Choosing N-representability conditions beyond P, Q and G: 8 electrons in 6 orbitals of triplet ketene

Triplet ketene (C₂H₂O, SMILES C=C=O, with its heavy atoms numbered from the left). It lies in the xy plane. Bond lengths in Å: C1–C2 1.40; C2–O 1.21. We keep 8 electrons in 6 atom-centred combinations of ROHF/def2-SVP orbitals of the triplet, and freeze the other 14. They are 1 = sp(O), 2 = sp(C2), 3 = p(O), 4 = pz(C2), 5 = pz(O), 6 = pz(C1).

H = Σ h_pq E_pq + ½ Σ (pq|rs)(E_pq E_rs − δ_qr E_ps), where E_pq = a_p†a_q + b_p†b_q, and a and b annihilate up and down electrons. Our bounds are for this finite model, defined by these rounded integrals, with h_pq = h_qp, (pq|rs) = (qp|rs) = (rs|pq) and all others zero. Repulsion integrals under 2 were replaced by their mean field. All energies are in millihartree.
h11 = −4616, h22 = −2866, h33 = −4294, h44 = −2995, h55 = −4354, h66 = −2018, h12 = 16, h13 = 9, h23 = −216, h45 = −117, h46 = −82, h56 = −11
(11|11) = 881, (11|22) = 292, (11|33) = 716, (11|44) = 325, (11|55) = 738, (11|66) = 191, (22|22) = 608, (22|33) = 340, (22|44) = 544, (22|55) = 332, (22|66) = 310, (33|33) = 764, (33|44) = 371, (33|55) = 708, (33|66) = 218, (44|44) = 651, (44|55) = 378, (44|66) = 322, (55|55) = 809, (55|66) = 211, (66|66) = 583
(12|12) = 2, (13|13) = 102, (14|14) = 4, (15|15) = 107, (23|23) = 7, (24|24) = 46, (25|25) = 2, (26|26) = 4, (34|34) = 2, (35|35) = 39, (45|45) = 6, (46|46) = 5
(11|12) = 5, (11|23) = 14, (11|45) = −19, (11|46) = −8, (11|56) = 8, (22|12) = −9, (22|13) = 9, (22|23) = −7, (22|45) = −9, (22|46) = −11, (33|13) = −5, (33|23) = 25, (33|45) = −8, (33|46) = −9, (33|56) = 7, (44|12) = −4, (44|13) = 4, (44|23) = 4, (44|45) = −6, (44|46) = −10, (55|23) = 22, (55|45) = −10, (55|46) = −10, (55|56) = 8, (66|13) = −4, (66|23) = −10, (66|45) = −6, (66|46) = −4, (66|56) = 7
(12|13) = −4, (13|23) = −5, (14|15) = −11, (14|24) = −5, (15|16) = 2, (15|24) = 5, (15|25) = −6, (15|35) = −2, (23|45) = 3, (24|25) = −3, (24|26) = −4, (24|35) = 3, (26|36) = −2

How cheaply can we bound the energy E of the lowest triplet to within 0.4? The variational 2-RDM (two-electron reduced density matrix) lower bound, or bootstrap, is a semidefinite program. Its unknowns are the one- and two-body moments (expectation values), and it minimizes ⟨H⟩ under conditions that the true state meets. The moments that it finds, the minimizer, need not be those of any state. They can be taken real, and averaged over spin rotations and the changes of orbitals' signs that leave H unchanged. For an open shell, averaging over rotations makes the program smaller but the bound weaker. We start with the sum rules ⟨N⟩ = 8, ⟨E_pq N⟩ = 8⟨E_pq⟩ and ⟨S²⟩ = 2, and with ⟨O†O⟩ ≥ 0 for every O that removes two electrons (the P condition), adds two (Q) or moves one (G). At each step we try further conditions, going on to larger ones, up to a limit, if none gains much. We shortlist them by their results, and from that list keep the cheapest that meets the target, or else the cheapest that gains at least three quarters as much as the best.

For orbital 1, say, α1 = a1†a1, β1 = b1†b1, α1′ = 1 − α1, n1 = E11, m1 = 2 − n1, q1 = n1 − 1, S1 is its spin, and z1 and s1 project on zero and single occupation. A configuration lists the number of electrons in each orbital. The upper bound comes from a trial state, here the lowest triplet eigenvector, at −17856.385. Its main configurations, with their weights rounded down, are 212111 41.2%, 212021 20.5%, 221021 13.1%, 221111 7.5%, 212210 4.3%, 212120 4.1%. Numbers are computed in floating point unless they are called proved. Proved bounds are rounded outwards. Unproved energies and gains can be off by 1 in their last digit, as we round them so that they add up. Working uses the printed numbers, an expectation value given without working uses the unrounded moments, and a 0 may be a small number rounded.

Step 1. P, Q and G give −17866.168, which leaves a gap of 9.783. We show a few of the moments, rounded, in units of 10⁻⁴. We mostly pick ones that differ a lot from the trial state's, or that a test below depends on.
moment | meaning | trial state | minimizer
q2 | excess electrons in sp(C2) | 2425 | 2251
S2·S4 | spin correlation of sp(C2) and pz(C2) | 196 | 545
S3·S5 | spin correlation of p(O) and pz(O) | 68 | 108
S4·S6 | spin correlation of pz(C2) and pz(C1) | −1032 | −1629
E64 | an electron from pz(C2) to pz(C1) | 4007 | 4279
E64n6 | an electron from pz(C2) to pz(C1), times electrons in pz(C1) | 1009 | 1210
E65n6 | an electron from pz(O) to pz(C1), times electrons in pz(C1) | 886 | 734
Against the trial state, the minimizer changes the terms of H that move no electrons by −9.01. Among the others, it saves most on moving an electron from pz(C2) to pz(C1) (−7.71).

Erdahl's T1 condition is ⟨O†O + OO†⟩ ≥ 0 for any sum O of products of three annihilators. The three-body terms cancel. T2 is like T1, but for products of a creator followed by two annihilators. The negative eigenvalues of the whole T1 matrix, over spin orbitals, add up to −1987 in those units, with most weight on products of the orbitals 246 (17%), 245 (12%), 456 (11%) and 256 (7%). Those of T2 add up to −8301, led by 4†45 (5%), 6†24 (4%), 2†46 (4%) and 4†26 (4%).

To find the numbered tests, we scan thousands of simple inequalities at the minimizer, and pick a few that it breaks, favouring short ones with a large estimated gain.

(1) Let T = S2 + S3, the spin of sp(C2) and p(O), and R = S − T. They must couple to spin 1, so T·S = ½(S² + T² − R²) is 0 if T² = 0, and otherwise has these ranges: T² = ¾, −½ to 1; T² = 2, −1 to 2. So 2 + 4 T² − 5 T·S ≥ 0.
⟨T²⟩ = ⟨¾ s2 + ¾ s3 + 2 S2·S3⟩ = ¾(7644) + ¾(2647) + 2(−60) ≈ 7598
⟨T·R⟩ = ⟨S1·S2 + S2·S4 + S2·S5 + S2·S6 + S1·S3 + S3·S4 + S3·S5 + S3·S6⟩ = 1 + 545 + 98 + 1397 + 0 + (−23) + 108 + 521 = 2647
With T·S = T² + T·R, ⟨2 + 4 T² − 5 T·S⟩ = ⟨2 − T² − 5 T·R⟩ = 20000 − 7598 − 5(2647) = −833, which is impossible. The trial state gives 242. Mixing in 833/1075 ≈ 77% of the trial state would repair it, so alone it can close at most that much of the gap.

(2) This tests the amplitude for moving an electron from pz(O) to pz(C1) with the T1 operators u = a4a6b6, v = a4a5b6 and w = a5a6b6, writing (u,v) for ⟨u†v + vu†⟩.
(u,u) = ⟨α4α6β6 + α4′α6′β6′⟩ = ⟨1 − α4 − α6 − β6 + α4α6 + α4β6 + α6β6⟩ = 349
(v,v) = ⟨α4α5β6 + α4′α5′β6′⟩ = ⟨1 − α4 − α5 − β6 + α4α5 + α4β6 + α5β6⟩ = 388
(w,w) = ⟨α5α6β6 + α5′α6′β6′⟩ = ⟨1 − α5 − α6 − β6 + α5α6 + α5β6 + α6β6⟩ = 341
(u,v) = ⟨−a6†a5 + a6†a5α4 + a6†a5β6⟩ = −307
(u,w) = ⟨−a5†a4 + a5†a4α6 + a5†a4β6⟩ = −286
(v,w) = ⟨a6†a4 − a6†a4α5 − a6†a4β6⟩ = −31
For O = 3u + 2v + 2w, (O,O) = 9(349) + 4(388) + 4(341) + 12(−307) + 12(−286) + 8(−31) = −1307, which is impossible. The trial state gives 389. So alone it can close at most 1307/1696 ≈ 77% of the gap.

(3) X = m3 − q2, or 3 less the electrons in sp(C2) and p(O), takes integer values, so X² ≥ X.
⟨X⟩ = ⟨m3 − q2⟩ = 2662 − 2251 = 411
⟨X²⟩ = ⟨1 + m3 − s2 + 2 z3 − 2 q2m3⟩ = 10000 + 2662 − 7644 + 2(8) − 2(2427) = 180
⟨½X(X − 1)⟩ = ½(180) − ½(411) = −115.5, which is impossible. The trial state gives 8.9.

T2′ extends T2 by letting each of its two squares add its own single annihilators, on any of the same orbitals, to O. Braces limit O to some orbitals. Three sets in braces give the orbitals for each of O's three factors. Doublet or quartet limits O to that spin. We can ask that a few orbitals have a positive reduced density matrix, with only the electron numbers and spins that the other orbitals can complete. Its higher moments are new unknowns, shared with any other condition on those orbitals.
A condition's cost is its number of Lagrange multipliers: one for an equation or inequality, and r(r + 1)/2 for each spin block with r rows, which makes 2034 for P, Q and G. Its least eigenvalue is that of its matrix at the current minimizer, in the moments' units, with a row for each distinct product of operators. Its gain is the rise in the bound when we add it and solve again. A density matrix has a row for each allowed state. Higher moments are chosen to make the least eigenvalue as large as possible, even where kept conditions share them.
To search for good orbitals for a type of condition, we estimate the gains of many choices, solve with up to three of the most promising, and list the best. Other candidates may just take the orbitals of a numbered test. In all we solve with 16 conditions, and list 11.
condition | cost | least eigenvalue | gain
(3) alone | 1 | – | 0.840
(2) alone | 1 | – | 1.120
(1) alone | 1 | – | 0.700
(1) for every choice of orbitals | 15 | – | 0.700
(3) for every choice of orbitals | 15 | – | 0.840
T1 on {4,5,6} | 37 | −89 | 1.854
T2′ on {1,6} | 81 | −1.7 | 0.009
quartet T1 | 210 | −41 | 0.177
T1 on {4,6}{2,4,6}{2,3,4,5} | 328 | −215 | 3.906
T2 on {4,5,6} | 423 | −119 | 1.035
density matrix of {2,4,5,6} | 426 | −13 | 8.486
We keep the density matrix of {2,4,5,6}, and the gap falls to 1.297.

Step 2.
moment | meaning | trial state | minimizer
S2·S3 | spin correlation of sp(C2) and p(O) | 0 | −76
S2·S4 | spin correlation of sp(C2) and pz(C2) | 196 | 231
S4·S6 | spin correlation of pz(C2) and pz(C1) | −1032 | −1078
E23 | an electron from p(O) to sp(C2) | 4056 | 4136
E64 | an electron from pz(C2) to pz(C1) | 4007 | 4029

The negative eigenvalues of T1 add up to −361, led by 225 (15%), 366 (11%), 245 (9%) and 344 (6%). Those of T2 add up to −1172, led by 3†22 (5%), 2†46 (5%), 2†24 (4%) and 2†25 (4%).

We solve with 13 conditions, and list 5.
condition | cost | least eigenvalue | gain
T2′ on {1,6} | 81 | −1.2 | 0.005
T2 on {2,3}†{4,6}{5,6} | 126 | −22 | 0.093
quartet T1 | 210 | 46 | 0.000
T2 on {1,3,6} | 423 | −1.5 | 0.007
T1 on {2,3}{3,5,6}{2,3,4,6} | 423 | −41 | 0.228
We keep T1 on {2,3}{3,5,6}{2,3,4,6}, and the gap falls to 1.069.

Step 3. The unit is now 10⁻⁵.
moment | meaning | trial state | minimizer
z1 | sp(O) empty | 37 | 52
S1·S6 | spin correlation of sp(O) and pz(C1) | 2 | 20
S2·S3 | spin correlation of sp(C2) and p(O) | 0 | −317
S3·S4 | spin correlation of p(O) and pz(C2) | 278 | 122
E23 | an electron from p(O) to sp(C2) | 40565 | 41035

The negative eigenvalues of T1 add up to −1325, led by 445 (13%), 234 (10%), 344 (10%) and 225 (9%). Those of T2 add up to −6059, led by 4†22 (5%), 2†24 (5%), 3†22 (5%) and 5†22 (4%).

(4) The spin of pz(C1) can couple to sp(O) only while that holds one electron, and S1·S6 is −¾ in a singlet and ¼ in a triplet. So S1·S6 ≤ ¼ s1.
⟨¼ s1 − S1·S6⟩ = ¼(14) − 20 = −16.5, which is impossible. The trial state gives 0.3.

A triangle inequality says that the probabilities of an occupation pattern on three spin orbitals and of its opposite have a nonnegative sum.
We solve with 19 conditions, and list 9.
condition | cost | least eigenvalue | gain
density matrix of {1,6} | 14 | −8.3 | 0.011
(4) for every choice of orbitals | 30 | – | 0.012
T1 on {1,4,6} | 37 | −0.05 | 0.000
quartet T1 on {1,2,3,4,5} | 55 | 6170 | 0.000
density matrix of {2,3,5} | 77 | −36 | 0.546
T2′ on {1,6} | 81 | −20 | 0.010
T2 on {2,3}†{4,6}{5,6} | 126 | 20 | 0.000
T2 on {2,3}†{4,5,6}{4,5,6} | 192 | −113 | 0.093
all triangle inequalities | 440 | −6.4 | 0.005
The last addition has cut the gain of T2 on {2,3}†{4,6}{5,6} from 0.093 to 0.000. We keep the density matrix of {2,3,5}, and the gap falls to 0.523.

Step 4.
moment | meaning | trial state | minimizer
z1 | sp(O) empty | 37 | 50
S1·S6 | spin correlation of sp(O) and pz(C1) | 2 | 24
S3·S4 | spin correlation of p(O) and pz(C2) | 278 | 140
S4·S6 | spin correlation of pz(C2) and pz(C1) | −10319 | −10595
E64 | an electron from pz(C2) to pz(C1) | 40072 | 40327
Against the trial state, the minimizer changes the terms of H that move no electrons by +0.12. Among the others, it saves most on moving an electron from pz(C2) to pz(C1) (−0.73), then an electron from p(O) to sp(C2) (−0.29).

The negative eigenvalues of T1 add up to −300, led by 366 (14%), 566 (9%), 246 (9%) and 445 (8%). Those of T2 add up to −1616, led by 1†12 (5%), 1†16 (4%), 3†22 (4%) and 4†24 (3%).

(5) W = S1·S4 − 2 S1·S6 vanishes unless sp(O) has an unpaired electron. If only orbital 4 has one too, W ≥ −¾, and if only 6 has, W ≥ −½. If both have, W is −¼ in the quartet and ¼ ± ½√7 in the doublets. So, rounding down, W ≥ −(9/8) s1.
⟨(9/8) s1 + S1·S4 − 2 S1·S6⟩ = (9/8)(19) + (−3) − 2(24) ≈ −29.6, which is impossible. The trial state gives 6.7. So alone it can close at most 29.6/36.3 ≈ 82% of the gap.

We solve with 11 conditions, and list 6.
condition | cost | least eigenvalue | gain
(5) alone | 1 | – | 0.008
T1 on {1,2,3} | 37 | 1008 | 0.000
quartet T1 | 210 | 248 | 0.000
T2 on {1,2,6} | 423 | −25 | 0.021
density matrix of {2,3,4,5} | 426 | −6.1 | 0.340
all triangle inequalities | 440 | −6.2 | 0.004
We keep the density matrix of {2,3,4,5}, and the gap falls to 0.183.

These four additions cost 1352, and meet the target. Leaving out each addition in turn would lose 2.288, 0.004, 0.000 and 0.340. So T1 on {2,3}{3,5,6}{2,3,4,6}, the costliest that the target can spare, could now be dropped, which would save 423 and leave a gap of 0.187. For comparison, P, Q and G would leave 3.121 with all of T1 at a cost of 2695, or 0.587 with all of T2′ at a cost of 30201.

For the member of the multiplet with Sz = S, which S₊ annihilates, instead of the average over rotations, P, Q and G alone would cost 5772 and leave an energy gap of 0.284.

For the conditions that we kept, the Lagrange multipliers write H as a constant plus terms with nonnegative expectation values (a sum-of-squares certificate, too long to print). Rounding them and the trial state, checking in exact arithmetic and rounding the result outwards proves −17856.569 ≤ E ≤ −17856.385.
Evaluating the certificate in the trial state shows where the remaining gap is, rounded so as to add up: 0.010 in P, 0.040 in Q, 0.104 in G, 0.011 in the density matrix of {2,4,5,6}, 0.005 in T1 on {2,3}{3,5,6}{2,3,4,6}, 0.001 in the density matrix of {2,3,5} and 0.012 in the density matrix of {2,3,4,5}.